Which occupied and virtual blocks of T1 and T2 matter: two C–C σ bonds and one C–N σ bond of the molecule CCCC(C)N with its C4–N bond stretched to 3.40 Å

The molecule C₅H₁₃N (SMILES CCCC(C)N, with its heavy atoms numbered from the left), with its C4–N bond stretched from 1.46 to 3.40 Å. Bond lengths in Å: C3–C4 1.54; C4–C5 1.53. We keep 6 electrons in 6 localized RHF/6-31G orbitals, and freeze the other 44. Filled in the mean field: 1 = σ(C4–N), 2 = σ(C4–C5), 3 = σ(C3–C4). Empty: 4 = σ*(C3–C4), 5 = σ*(C4–C5), 6 = σ*(C4–N).

H = Σ h_pq E_pq + ½ Σ (pq|rs)(E_pq E_rs − δ_qr E_ps), where E_pq = a_p†a_q + b_p†b_q, and a and b annihilate up and down electrons. Our bounds are for this finite model, defined by these rounded integrals, with h_pq = h_qp, (pq|rs) = (qp|rs) = (rs|pq) and all others zero. Repulsion integrals under 12 were replaced by their mean field. All energies are in millihartree.
h11 = −1636, h22 = −2722, h33 = −2713, h44 = −1782, h55 = −1789, h66 = −1982, h12 = −3, h13 = −2, h14 = 40, h15 = −48, h16 = −428, h23 = −152, h24 = 57, h25 = −269, h26 = 27, h34 = 265, h35 = −57, h36 = 28, h45 = 17, h46 = 6, h56 = −9
(11|11) = 413, (11|22) = 243, (11|33) = 244, (11|44) = 239, (11|55) = 239, (11|66) = 361, (22|22) = 686, (22|33) = 402, (22|44) = 396, (22|55) = 623, (22|66) = 390, (33|33) = 683, (33|44) = 623, (33|55) = 399, (33|66) = 389, (44|44) = 617, (44|55) = 394, (44|66) = 380, (55|55) = 614, (55|66) = 384, (66|66) = 448
(16|16) = 168, (23|23) = 15, (24|24) = 17, (25|25) = 153, (26|26) = 25, (34|34) = 154, (35|35) = 18, (36|36) = 25, (45|45) = 19, (46|46) = 24, (56|56) = 25
(11|14) = 12, (11|16) = −83, (11|25) = 38, (11|34) = −38, (11|46) = −17, (11|56) = 16, (22|15) = 31, (22|16) = 135, (22|23) = 17, (22|25) = 17, (22|34) = −94, (22|35) = 29, (22|36) = −14, (22|46) = 26, (22|56) = −13, (33|14) = −33, (33|16) = 135, (33|23) = 17, (33|24) = −29, (33|25) = 95, (33|26) = −14, (33|34) = −15, (33|46) = 14, (33|56) = −26, (44|14) = −32, (44|16) = 129, (44|24) = −22, (44|25) = 96, (44|46) = 15, (44|56) = −22, (55|15) = 29, (55|16) = 131, (55|34) = −97, (55|35) = 22, (55|46) = 22, (55|56) = −14, (66|16) = 58, (66|25) = 89, (66|34) = −89
(12|25) = 14, (12|26) = 15, (12|56) = 13, (13|34) = −15, (13|36) = 15, (13|46) = −14, (14|16) = −20, (15|16) = 19, (16|25) = 44, (16|34) = −44, (16|46) = 13, (16|56) = −12, (23|24) = −13, (23|35) = 14, (23|45) = −13, (24|35) = −12, (24|45) = 16, (25|34) = −43, (26|36) = 13, (26|56) = 22, (35|45) = −16, (36|46) = −22

We want the energy E of the lowest singlet to within 1.5, using only some blocks of the three-index conditions. A block takes each factor from one class of the mean field's orbitals: occupied (o), {1,2,3}; virtual (v), {4,5,6}. The variational 2-RDM (two-electron reduced density matrix) lower bound, or bootstrap, is a semidefinite program. Its unknowns are the one- and two-body moments (expectation values), and it minimizes ⟨H⟩ under conditions that the true state meets. The moments that it finds, the minimizer, need not be those of any state. They can be taken real, and averaged over spin rotations. We start with the sum rules ⟨N⟩ = 6, ⟨E_pq N⟩ = 6⟨E_pq⟩ and ⟨S²⟩ = 0, and with ⟨O†O⟩ ≥ 0 for every O that removes two electrons (the P condition), adds two (Q) or moves one (G). At each step we try further conditions, shortlist them, and from that list keep the cheapest that meets the target, or else the cheapest that gains at least nine tenths as much as the best. A new block can be a matrix of its own, or share one with other blocks, which adds the entries between them. If it joins the last matrix that we kept, we count only the rise in cost.

For orbital 1, say, α1 = a1†a1, β1 = b1†b1, α1′ = 1 − α1, n1 = E11, m1 = 2 − n1, and z1 projects on zero occupation. A configuration lists the number of electrons in each orbital. The upper bound comes from a truncated configuration-interaction (CI) trial state, here multireference CISD (up to two electrons moved from 222000, 022002 or 122001), at −8956.82. Its main configurations, with their weights rounded down, are 222000 74.4%, 022002 16.9%, 122001 4.9%, 022101 0.64%, 022011 0.59%, 220200 0.52%. We build several such states with the help of full CI, which is affordable here, and pick one with a small error. Full CI also guides the search, by showing how much is left to gain. Numbers are computed in floating point unless they are called proved. Proved bounds are rounded outwards. Unproved energies and gains can be off by 1 in their last digit, as we round them so that they add up. Working uses the printed numbers, an expectation value given without working uses the unrounded moments, and a 0 may be a small number rounded.

Step 1. P, Q and G give −8964.01, which leaves a gap of 7.19. We show a few of the moments, rounded, in units of 10⁻⁴. We mostly pick ones that differ a lot from the trial state's, or that a test below depends on.
moment | meaning | trial state | minimizer
z2 | σ(C4–C5) empty | 69 | 95
m1n6 | holes in σ(C4–N) times electrons in σ*(C4–N) | 7745 | 7894
m2m3 | holes in σ(C4–C5) times holes in σ(C3–C4) | 13 | 109
m3n5 | holes in σ(C3–C4) times electrons in σ*(C4–C5) | 14 | 100
E43² | a pair from σ(C3–C4) to σ*(C3–C4) | −1637 | −1859
E21E65 | electrons from σ(C4–N) to σ(C4–C5) and from σ*(C4–C5) to σ*(C4–N) | −360 | −615
E62E63 | electrons from σ(C4–C5) to σ*(C4–N) and from σ(C3–C4) to σ*(C4–N) | −133 | −516
Against the trial state, the minimizer changes the terms of H that move no electrons by +10.7. Among the others, it saves most on moving a pair from σ(C3–C4) to σ*(C3–C4) (−3.4), then a pair from σ(C4–C5) to σ*(C4–C5) (−3.4), then two electrons from σ(C4–N) and σ(C3–C4) to σ*(C3–C4) and σ*(C4–N) (−1.5).

To find the numbered tests, we scan thousands of simple three-index inequalities at the minimizer, and pick a few that it breaks, favouring short ones with a large estimated gain.

Erdahl's T1 condition is ⟨O†O + OO†⟩ ≥ 0 for any sum O of products of three annihilators. The three-body terms cancel.
(1) This tests the amplitude for moving two electrons from σ(C4–C5) and σ(C3–C4) to σ*(C4–N) with the T1 operators u = a1a6b6, v = a1b1a6 and w = a1a2b3, writing (u,v) for ⟨u†v + vu†⟩.
(u,u) = ⟨α1α6β6 + α1′α6′β6′⟩ = ⟨α1′ − α1′α6 − α1′β6 + α6β6⟩ = 2183 − 2106 − 1842 + 1766 = 1
(v,v) = ⟨α1β1α6 + α1′β1′α6′⟩ = ⟨α6 + α1′β1′ − α1′α6 − β1′α6⟩ = 2109 + 1908 − 2106 − 1842 = 69
(w,w) = ⟨α1α2β3 + α1′α2′β3′⟩ = ⟨1 − α1′ − α2′ − β3′ + α1′α2′ + α1′β3′ + α2′β3′⟩ = 10000 − 2183 − 115 − 118 + 43 + 50 + 32 = 7709
(u,v) = ⟨b6†b1α1′ − b6†b1α6⟩ = −705 − (−677) = −28
(u,w) = ⟨a6†b6†b3a2⟩ = −258
(v,w) = ⟨−a6†b1†b3a2⟩ = −47
For O = 20u + 7v + w, (O,O) = 400(1) + 49(69) + 7709 + 280(−28) + 40(−258) + 14(−47) = −7328, which is impossible. The trial state gives 7016.

T2 is like T1, but for products of a creator followed by two annihilators.
(2) This tests the amplitude for moving two electrons from σ(C4–N) and σ*(C4–C5) to σ(C4–C5) and σ*(C4–N) with the T2 operators u = b2†a2a5, v = b3†a3a5 and w = b1†a2a6.
(u,u) = ⟨α2β2′α5 + α2′β2α5′⟩ = ⟨α2′ − α2′β2′ − α2′α5 + β2′α5⟩ = 115 − 95 − 113 + 97 = 4
(v,v) = ⟨α3β3′α5 + α3′β3α5′⟩ = ⟨α3′ − α3′β3′ − α3′α5 + β3′α5⟩ = 118 − 98 − 21 + 29 = 28
(w,w) = ⟨β1′α2α6 + β1α2′α6′⟩ = ⟨α2′ − β1′α2′ + β1′α6 − α2′α6⟩ = 115 − 48 + 1842 − 47 = 1862
(u,v) = ⟨−a2†b3†b2a3⟩ = −10
(u,w) = ⟨−a6†b2†b1a5⟩ = 134
(v,w) = 0
For O = 14u + 4v − w, (O,O) = 196(4) + 16(28) + 1862 + 112(−10) − 28(134) − 8(0) = −1778, which is impossible. The trial state gives 1189.

A condition's cost is its number of Lagrange multipliers: one for an equation or inequality, and r(r + 1)/2 for each spin block with r rows, which makes 2034 for P, Q and G. Its least eigenvalue is that of its matrix at the current minimizer, in the moments' units, with a row for each distinct product of operators. Its gain is the rise in the bound when we add it and solve again.
condition | cost | least eigenvalue | gain
T1 on ooo | 37 | 7504 | 0.00
T1 on oov | 423 | −30 | 2.04
T1 on ovv | 423 | −30 | 1.66
T1 on vvv | 37 | 7502 | 0.00
T2 on o†oo | 423 | −2.4 | 0.01
T2 on o†ov | 1863 | −28 | 1.83
T2 on o†vv | 423 | 7488 | 0.00
T2 on v†oo | 423 | 7490 | 0.00
T2 on v†ov | 1863 | −26 | 1.54
T2 on v†vv | 423 | −2.1 | 0.00
We keep T1 on oov, and the gap falls to 5.15.

Step 2.
moment | meaning | trial state | minimizer
z1 | σ(C4–N) empty | 1862 | 1898
m1n6 | holes in σ(C4–N) times electrons in σ*(C4–N) | 7745 | 7871
m2m3 | holes in σ(C4–C5) times holes in σ(C3–C4) | 13 | 100
m3n5 | holes in σ(C3–C4) times electrons in σ*(C4–C5) | 14 | 98
E43² | a pair from σ(C3–C4) to σ*(C3–C4) | −1637 | −1795

(3) This tests the amplitude for moving an electron from σ(C4–N) to σ*(C4–N) with the T1 operators u = a1a6b6, v = a1b1a6 and w = a1a5b5.
(u,u) = ⟨α1α6β6 + α1′α6′β6′⟩ = ⟨α1′ − α1′α6 − α1′β6 + α6β6⟩ = 2183 − 2099 − 1837 + 1765 = 12
(v,v) = ⟨α1β1α6 + α1′β1′α6′⟩ = ⟨α6 + α1′β1′ − α1′α6 − β1′α6⟩ = 2112 + 1898 − 2099 − 1837 = 74
(w,w) = ⟨α1α5β5 + α1′α5′β5′⟩ = ⟨α1′ − α1′α5 − α1′β5 + α5β5⟩ = 2183 − 86 − 84 + 90 = 2103
(u,v) = ⟨b6†b1α1′ − b6†b1α6⟩ = −704 − (−667) = −37
(u,w) = ⟨a6†b6†b5a5⟩ = −72
(v,w) = ⟨−a5†b5†b1a6⟩ = −32
For O = 20u + 9v + w, (O,O) = 400(12) + 81(74) + 2103 + 360(−37) + 40(−72) + 18(−32) = −3879, which is impossible. The trial state gives 5072.

(4) This tests the amplitude for moving an electron from σ(C4–N) to σ*(C4–N) with the T2 operators u = b1†a1a6, v = b2†a1a2 and w = b3†a1a3.
(u,u) = ⟨α1β1′α6 + α1′β1α6′⟩ = ⟨α1′ − α1′β1′ − α1′α6 + β1′α6⟩ = 2183 − 1898 − 2099 + 1837 = 23
(v,v) = ⟨α1α2β2′ + α1′α2′β2⟩ = ⟨β2′ + α1′α2′ − α1′β2′ − α2′β2′⟩ = 115 + 46 − 53 − 88 = 20
(w,w) = ⟨α1α3β3′ + α1′α3′β3⟩ = ⟨β3′ + α1′α3′ − α1′β3′ − α3′β3′⟩ = 119 + 45 − 54 − 91 = 19
(u,v) = ⟨−a6†b2†b1a2⟩ = 17
(u,w) = ⟨−a6†b3†b1a3⟩ = 16
(v,w) = ⟨−a2†b3†b2a3⟩ = −11
For O = u − v − w, (O,O) = 23 + 20 + 19 − 2(17) − 2(16) + 2(−11) = −26, which is impossible. The trial state gives 19.8.

From here on we list a block on its own only if its least eigenvalue is negative, and among the six lowest for single blocks. We try only a few shared matrices: up to five that add a block to the last matrix that we kept and, from step 3, up to two that pair new blocks of the other type, T1 or T2. Where there are more to choose from, we compare their least eigenvalues, and favour low ones. We solve with 12 conditions, and list 6.
condition | cost | least eigenvalue | gain
T1 on ovv | 423 | −19 | 0.62
T2 on o†ov | 1863 | −12 | 0.09
T2 on v†ov | 1863 | −16 | 0.64
T1 on oov and ooo in one matrix | 262 | −17 | 0.18
T1 on oov and ovv in one matrix | 1233 | −40 | 2.02
T1 on oov and vvv in one matrix | 262 | −24 | 0.96
The last addition has cut the gain of T2 on o†ov from 1.83 to 0.09. We keep T1 on oov and ovv in one matrix, and the gap falls to 3.13.

Step 3.
moment | meaning | trial state | minimizer
m2m3 | holes in σ(C4–C5) times holes in σ(C3–C4) | 13 | 76
m2n6 | holes in σ(C4–C5) times electrons in σ*(C4–N) | 102 | 185
m3n6 | holes in σ(C3–C4) times electrons in σ*(C4–N) | 106 | 185
E43² | a pair from σ(C3–C4) to σ*(C3–C4) | −1637 | −1744
E52² | a pair from σ(C4–C5) to σ*(C4–C5) | −1615 | −1724

We solve with 12 conditions, and list 6.
condition | cost | least eigenvalue | gain
T2 on o†ov | 1863 | −1.3 | 0.01
T2 on v†ov | 1863 | −0.42 | 0.00
T1 on oov, ovv and ooo in one matrix | 487 | −21 | 0.74
T1 on oov, ovv and vvv in one matrix | 487 | −24 | 0.96
T2 on o†ov and v†oo in one matrix | 3987 | −9.0 | 0.33
T2 on o†vv and v†ov in one matrix | 3987 | −8.0 | 0.29
We keep T1 on oov, ovv and vvv in one matrix, and the gap falls to 2.17.

Step 4.
moment | meaning | trial state | minimizer
m2m3 | holes in σ(C4–C5) times holes in σ(C3–C4) | 13 | 53
m2n4 | holes in σ(C4–C5) times electrons in σ*(C3–C4) | 14 | 48
m3n5 | holes in σ(C3–C4) times electrons in σ*(C4–C5) | 14 | 49
E43² | a pair from σ(C3–C4) to σ*(C3–C4) | −1637 | −1719
E52² | a pair from σ(C4–C5) to σ*(C4–C5) | −1615 | −1699
Against the trial state, the minimizer changes the terms of H that move no electrons by +4.51. Among the others, it saves most on moving a pair from σ(C4–C5) to σ*(C4–C5) (−1.29), then a pair from σ(C3–C4) to σ*(C3–C4) (−1.26), then two electrons from σ(C4–N) and σ(C3–C4) to σ*(C3–C4) and σ*(C4–N) (−0.92).

We solve with 10 conditions, and list 4.
condition | cost | least eigenvalue | gain
T2 on o†ov | 1863 | −1.4 | 0.02
T1 on oov, ovv, vvv and ooo in one matrix | 552 | −7.5 | 0.15
T2 on v†oo and v†ov in one matrix | 3987 | −5.0 | 0.08
T2 on o†ov and v†ov in one matrix | 7371 | −3.8 | 0.11
We keep T1 on oov, ovv, vvv and ooo in one matrix, and the gap falls to 2.02.

Step 5.
moment | meaning | trial state | minimizer
m2m3 | holes in σ(C4–C5) times holes in σ(C3–C4) | 13 | 52
m2n4 | holes in σ(C4–C5) times electrons in σ*(C3–C4) | 14 | 44
m3n5 | holes in σ(C3–C4) times electrons in σ*(C4–C5) | 14 | 46
E43² | a pair from σ(C3–C4) to σ*(C3–C4) | −1637 | −1717
E52² | a pair from σ(C4–C5) to σ*(C4–C5) | −1615 | −1697

We solve with 8 conditions, and list 3.
condition | cost | least eigenvalue | gain
T2 on o†ov | 1863 | −0.60 | 0.01
T2 on v†oo and v†ov in one matrix | 3987 | −3.5 | 0.06
T2 on o†ov and v†ov in one matrix | 7371 | −2.4 | 0.09
We keep T2 on o†ov and v†ov in one matrix, and the gap falls to 1.93.

Step 6.
moment | meaning | trial state | minimizer
n4 | electrons in σ*(C3–C4) | 259 | 282
n5 | electrons in σ*(C4–C5) | 247 | 271
m2m3 | holes in σ(C4–C5) times holes in σ(C3–C4) | 13 | 41
E43² | a pair from σ(C3–C4) to σ*(C3–C4) | −1637 | −1715
E52² | a pair from σ(C4–C5) to σ*(C4–C5) | −1615 | −1695

We solve with 8 conditions, and list 4.
condition | cost | least eigenvalue | gain
T2 on o†ov, v†ov and o†oo in one matrix | 3825 | −2.1 | 0.10
T2 on o†ov, v†ov and o†vv in one matrix | 3825 | −13 | 0.22
T2 on o†ov, v†ov and v†oo in one matrix | 3825 | −11 | 0.25
T2 on o†ov, v†ov and v†vv in one matrix | 3825 | −2.6 | 0.06
We keep T2 on o†ov, v†ov and v†oo in one matrix, and the gap falls to 1.68.

Step 7.
moment | meaning | trial state | minimizer
n4 | electrons in σ*(C3–C4) | 259 | 281
n5 | electrons in σ*(C4–C5) | 247 | 269
m2m3 | holes in σ(C4–C5) times holes in σ(C3–C4) | 13 | 42
E43² | a pair from σ(C3–C4) to σ*(C3–C4) | −1637 | −1710
E52² | a pair from σ(C4–C5) to σ*(C4–C5) | −1615 | −1691
Against the trial state, the minimizer changes the terms of H that move no electrons by +4.15. Among the others, it saves most on moving a pair from σ(C4–C5) to σ*(C4–C5) (−1.17), then a pair from σ(C3–C4) to σ*(C3–C4) (−1.12), then two electrons from σ(C4–N) and σ(C3–C4) to σ*(C3–C4) and σ*(C4–N) (−0.54).

We solve with 6 conditions, and list 3.
condition | cost | least eigenvalue | gain
T2 on o†ov, v†ov, v†oo and o†oo in one matrix | 4635 | −5.9 | 0.19
T2 on o†ov, v†ov, v†oo and o†vv in one matrix | 4635 | −4.0 | 0.12
T2 on o†ov, v†ov, v†oo and v†vv in one matrix | 4635 | −5.9 | 0.34
We keep T2 on o†ov, v†ov, v†oo and v†vv in one matrix, and the gap falls to 1.34.

T2′ extends T2 by letting each of its two squares add its own single annihilators, on any of the same orbitals, to O.
These seven additions cost 18526, and meet the target. Leaving out each matrix in turn would lose 0.08 and 0.68. So T1 on oov, ovv, vvv and ooo in one matrix, the costliest that the target can spare, could now be dropped, which would save 2695 and leave a gap of 1.42. For comparison, P, Q and G would leave 2.02 with all of T1 at a cost of 2695, or 0.92 with all of T2′ at a cost of 30201.

For the conditions that we kept, the Lagrange multipliers write H as a constant plus terms with nonnegative expectation values (a sum-of-squares certificate, too long to print). Rounding them and the trial state, checking in exact arithmetic and rounding the result outwards proves −8958.17 ≤ E ≤ −8956.81.
Evaluating the certificate in the trial state shows where the remaining gap is, rounded so as to add up: 0.03 in P, 0.12 in Q, 0.40 in G, 0.13 in T1 on oov, ovv, vvv and ooo in one matrix and 0.66 in T2 on o†ov, v†ov, v†oo and v†vv in one matrix. Full CI gives −8957.62, so 0.80 of the gap is the trial state's own error.